Rydberg blockade on a 13-site patch of the maple-leaf lattice, at detuning Δ = 2

13 atoms sit on a triangular grid of spacing 1 (dots are empty):
 .   1   2   3
   4   5   6
 7   .   .   .
   8   9  10
 .  11  12  13
A radius of 1.3 blockades 20 pairs: 1–2, 1–4, 1–5, 2–3, 2–5, 2–6, 3–6, 4–5, 4–7, 5–6, 7–8, 8–9, 8–11, 9–10, 9–11, 9–12, 10–12, 10–13, 11–12, 12–13. No such pair may be doubly excited. In units of half the Rabi frequency, H = −Σ σˣᵢ − Δk on the allowed configurations, where k counts excited atoms and Δ = 2. Bound the lowest energy E₀.

Bounds, including those on Hψ/ψ, ⟨k⟩ and the cliques' levels, are rounded outwards (lower ones down, upper ones up). Widths come from the printed bounds.

Keeping the blockade only inside the cliques {1,4,5}, {2,3,6}, {7}, {8,9,11}, {10,12,13} enlarges the space, which can only lower the energy. Each clique is then a superatom whose drive grows as √size, with lowest level −(2 + √(4 + 4×3))/2 = −3 and −(2 + √(4 + 4×1))/2 > −2.415, so E₀ ≥ −4×3 − 2.415 = −14.415.

Off-diagonal elements are ≤ 0, so E₀ ≥ min Hψ/ψ for any ψ > 0 (Barta). The N(k) configurations with k excitations leave at most F(k) atoms free to be excited. Take ψ = 1.11ᵏ. Then Hψ/ψ (last column) is lowest for an excited set that leaves the most free:
k | N | such a set | its free atoms | F | −k/1.11 − 2k − 1.11F ≥
0 | 1 | {} | {1…13} | 13 | −14.43
1 | 13 | {3} | {1,4,5,7…13} | 10 | −14.01
2 | 58 | {1,3} | {7…13} | 7 | −13.58
3 | 103 | {1,3,7} | {9…13} | 5 | −14.26
4 | 66 | {1,3,7,11} | {10,13} | 2 | −13.83
5 | 9 | {1,3,7,9,13} | {} | 0 | −14.51
So this ψ gives E₀ ≥ −14.51. From above, ψ = 1.5ᵏ weights the rows by N×2.25ᵏ ≈ 1, 29.3, 294, 1173, 1692, 519. The unrounded weights give ⟨k⟩ ≥ 3.640, so E₀ ≤ −(2 + 2/1.5)⟨k⟩ ≤ −12.13.

Now let ψ be any function of k. Barta gives E₀ ≥ −14.08 if every ratio r(k) = ψ(k+1)/ψ(k) has F(k)r(k) ≤ 14.08 − 2k − k/r(k−1). Rounding each down:
  r(0) = 14.08/13 → 1.083
  r(1) = (14.08 − 2 − 1/1.083)/10 → 1.115
  r(2) = (14.08 − 4 − 2/1.115)/7 → 1.183
  r(3) = (14.08 − 6 − 3/1.183)/5 → 1.108
  r(4) = (14.08 − 8 − 4/1.108)/2 → 1.234
and finally 14.08 − 10 − 5/1.234 ≈ 0.028 ≥ 0. This is a tridiagonal eigenproblem with squared off-diagonals (k+1)F(k) = 13, 20, 21, 20, 10. Rayleigh's upper bound replaces F(k) by its mean (k+1)N(k+1)/N(k), giving 13, 2²×58/13 ≈ 17.8, 3²×103/58 ≈ 16.0, 4²×66/103 ≈ 10.3, 5²×9/66 ≈ 3.41.

Or each excited atom brings its own factor:
atoms | neighbours | factor | true occupation ≈
3, 13 | 3: {2,6} | 1.19 | 0.58
7 | 7: {4,8} | 1.69 | 0.83
1, 11 | 1: {2,4,5} | 1.19 | 0.57
4, 8 | 4: {1,5,7} | 0.67 | 0.01
6, 10 | 6: {2,3,5} | 1.19 | 0.21
2, 12 | 2: {1,3,5,6} | 0.67 | 0.01
5, 9 | 5: {1,2,4,6} | 1.19 | 0.21
Of the 250 configurations, none is worse than the first of these three:
  {2,4,8,12} excited, none free: −8 − 4/0.67 ≥ −13.971
  {3,5,7,9,13} excited, none free: −10 − 4/1.19 − 1/1.69 ≥ −13.954
  {3,5,7,10,11} excited, none free: −10 − 4/1.19 − 1/1.69 ≥ −13.954
So E₀ ≥ −13.971, against −14.51 with one factor.

Barta's and Rayleigh's bounds, each optimized separately, with parameters counted after symmetry and widths relative to the 3.0637 that driving provably gains below −10:
  ψ(k), from the two tridiagonal eigenvalues (5 parameters): [−14.0709, −12.2586], 59%
  a factor per excited atom (7 parameters): [−13.9402, −13.0210], 30%
  × a function of k (11 parameters): [−13.6115, −13.0238], 19%
  × a factor per free atom (17 parameters): [−13.1147, −13.0630], 1.7%
  × pair factors at distance 2 in the blockade graph (19 parameters, 0.1 s): [−13.0830, −13.0635], 0.64%
  eigenvector (all 250 configurations): [−13.0638, −13.0637]

Elsewhere ψ(k) gives [−2.81, −2.69] at Δ = −4, [−7.77, −6.77] at Δ = 0 and [−100.50, −100.17] at Δ = 20. For large Δ the ends approach −5Δ − 10/Δ and −5Δ − 3.41/Δ.